Is there a gap in a chain that penalizes one entangled pair state?

Each site of an infinite chain has the states |0⟩, |1⟩, |2⟩, |3⟩, and H = Σhᵢ, where hᵢ acts on 2 consecutive sites as P₁, the projector on
P₁: |01⟩ − |12⟩ − |20⟩ − 2|33⟩
Bound Δ, the infimum of the positive spectrum over all finite defects and domain walls between zero-energy states.

All bounds are rounded outwards (lower ones down, upper ones up). The percentage width comes from the printed bounds.

Up to period 3, the repeating patterns on which no term acts are 0, 1, 2, 03, 13, 23, 003, 021, 023, 031, 113, 132 and 223.

Upper bounds. H maps a finite defect in such patterns only to other shapes and positions of it, and any positive level among these is at least Δ (z is the Bloch phase per step, tried at ±1). A search of hundreds of defects for low levels gave these examples:
- …000 1 222…, …000 20 222… and …000 33 222… form a closed class, which travels in steps of 1. On it 7H = [[2−z−z⁻¹,−1+z⁻¹,−2+2z⁻¹], [−1+z,1,2], [−2+2z,2,4]]. At z = 1 there are 2 zero modes, and the next level is 5/7.
- …0303 3131… reaches more than 1000 shapes. Keeping 3, 10, 40, 200, 1000 of them, always adding the narrowest neighbour (widths up to 2, 3, 8, 35, 168), and minimizing ⟨H²⟩/⟨H⟩, which ignores zero modes, gives Δ ≤ 0.858, 0.394, 0.314, 0.288, 0.286.

On 3 sites, h₁+h₂ splits the strings on which it acts into connected classes:
001 012 020 033 122 202 332 (and 2 more with this spectrum): [[1,−1,−1,−2,0,0,0], [−1,2,1,2,−1,−1,−2], [−1,1,1,2,0,0,0], [−2,2,2,4,0,0,0], [0,−1,0,0,1,1,2], [0,−1,0,0,1,1,2], [0,−2,0,0,2,2,4]]/7, eigenvalues 0 (×5), 6/7, 8/7
013 123 203 301 312 320 333: [[1,−1,−1,0,0,0,−2], [−1,1,1,0,0,0,2], [−1,1,1,0,0,0,2], [0,0,0,1,−1,−1,−2], [0,0,0,−1,1,1,2], [0,0,0,−1,1,1,2], [−2,2,2,−2,2,2,8]]/7, eigenvalues 0 (×5), 3/7, 11/7

A short certificate, checked exactly, is M = 0.5{h₁,h₂} + 0.5{h₂,h₃} + {h₁,h₃} + 0.2h₁ + 0.45h₂ + 0.2h₃ ≥ 0, with h² = h. The anticommutators have total weight 1 at each distance up to 2, as in H², and farther terms commute and have products ≥ 0. So the translates of M add up to at most H² − 0.15H, and Δ ≥ 0.15.

Lower bounds. Let εₘ be the least nonzero level of m consecutive terms with open ends. Terms more than 1 apart commute, so their products are ≥ 0, and ‖h‖ ≤ 1. Squaring the block and adding its translates, as Knabe did, then gives Δ ≥ (mεₘ − 1)/(m − 1). Gosset and Mozgunov's weights j(m + 1 − j) on the terms give (35/32)(ε₅ − 1/7) at m = 5. More flexibly, a semidefinite program makes Σᵢⱼhᵢhⱼ/(m − |i − j|) − γΣhᵢ/m + Y⊗1 − 1⊗Y ≥ 0 on the block, where Y acts on the excited states of m − 1 terms, within each class of strings that they connect. Over all translates Y cancels and only distant products are missing, so H² ≥ γH and Δ ≥ γ.
m | largest matrix | εₘ ≥ | in the class of | Knabe | Gosset–Mozgunov | unknowns in Y | γ | seconds
2 | 7 | 3/7 | 013 | none | none | 1 | fails (≈ −0.14) | 0.02
3 | 28 | 0.3412 | 0010 | 0.0118 | 0.0572 | 12 | 0.160 | 0.06
4 | 58 | 0.2958 | 00103 | 0.0610 | 0.114 | 138 | 0.196 | 0.3
5 | 232 | 0.2709 | 000102 | 0.0886 | 0.140 | 1660 | 0.198 | 4

What mattered at m = 5. Each version of that inequality is limited by a worst block state (uncertified), whose products at distance 0, 1, … add up to about the best γ, in units of its energy. With Y = 0 it has 10.3, 26.1, 27.2, 26.1, 10.3% of its energy on successive terms, whereas Y forces equal shares.
version | products by distance | γ
Y = 0 | 1.000, −0.959, 0.068, 0.0001, ≈0 | 0.109
no products beyond distance 1 | 1.0000, −0.9240 | 0.0759
full | 1.000, −0.856, 0.055, ≈0, 0.0001 | 0.198

So 0.198 ≤ Δ ≤ 0.286, a width of 31% of the upper bound.